Inner projections for two charged anyons with statistics parameter 1/4 in a trap

Two anyons in a plane gain the phase exp(iπα), α = 1/4, on exchange, and their wavefunction vanishes at contact. They have H = ½(p₁² + p₂² + r₁² + r₂²) + V in oscillator units, with V = 0.8/r at distance r. E is the third level with relative angular momentum −2 + α and an unexcited centre of mass.

Bounds are rounded outwards (lower ones down, upper ones up). Gaps come from the printed numbers.

Write the state as f(r) times the free r^(7/4) exp(−r²/4). On f, H = 15/4 + K + V, and means ⟨…⟩ have the weight r^(9/2) exp(−r²/2). Here Krᵏ = k rᵏ − k(k + 7/2) rᵏ⁻², so Kr = −(9/2)/r + r, Kr² = −11 + 2r², Kr³ = −(39/2)r + 3r³ and Kr⁴ = −30r² + 4r⁴. Its levels are 0, 2, 4, 6, 8, … ⟨Krᵏ⟩ = 0 and ⟨r⟩ = μ = √2 Γ(13/4)/Γ(11/4) ≈ 2.241535 give ⟨r⁻¹⟩ = (2/9)μ, ⟨r²⟩ = 11/2, ⟨r³⟩ = (13/2)μ, ⟨r⁴⟩ = 165/4, ⟨r⁵⟩ = (221/4)μ, ⟨r⁶⟩ = 3135/8, ⟨r⁷⟩ = (4641/8)μ, ⟨r⁸⟩ = 72105/16 and ⟨r⁹⟩ = (116025/16)μ.

Schwarz's inequality gives V ≥ |g⟩⟨g|/⟨g²/V⟩ for any g. Choosing g = (K − ε)f makes this weaker repulsion solvable: it lifts as many of K's levels above ε as the quadratic form G = ⟨fg⟩ + ⟨g²/V⟩ has negative directions. Try f = 1 − (4/11)r² + (4/165)r⁴, with Kf = 4 − (16/11)r² + (16/165)r⁴ and 1/V = r/0.8:
⟨f²⟩ = ⟨1 − (8/11)r² + (328/1815)r⁴ − (32/1815)r⁶ + (16/27225)r⁸⟩ = 1 − 4 + 82/11 − 76/11 + 437/165 = 32/165
⟨rf²⟩ = ⟨r − (8/11)r³ + (328/1815)r⁵ − (32/1815)r⁷ + (16/27225)r⁹⟩ = μ − (52/11)μ + (18122/1815)μ − (6188/605)μ + (1547/363)μ = (16/55)μ.
So G ≈ 0.81510(ε − 4)² − 0.19394(ε − 4), negative from 4.000 to 4.238. Hence E − 15/4 ≥ 4.237.

At ε = 4.332, one of three levels must be lifted:
f = 1 + 0.0559r − 0.241r² − 0.108r³ + 0.0432r⁴
g = −0.25155/r − 1.681 + 1.9197412r − 0.733988r² + 0.143856r³ − 0.0143424r⁴
⟨fg⟩ ≈ −0.0891941
⟨g²/V⟩ ≈ 0.0891433.
G ≈ −0.0000508 < 0, so E − 15/4 ≥ 4.332. Bazley's projection on 3, 4, 8, 16 and 32 of K's eigenfunctions gives 4.271, 4.307, 4.3287, 4.33236 and 4.33307.

Building f from the first n of 1, r, r², …, with Rayleigh–Ritz in the same, encloses E − 15/4. Gaps are relative to V's shift of this level, about 0.333.
n | lower | upper | gap | time
6 | 4.3332577 | 4.3332618 | 0.0012% | 20 ms
8 | 4.3332615983 | 4.3332616000 | 5.1×10⁻⁷% | 30 ms
So 8.0832615983 ≤ E ≤ 8.0832616000.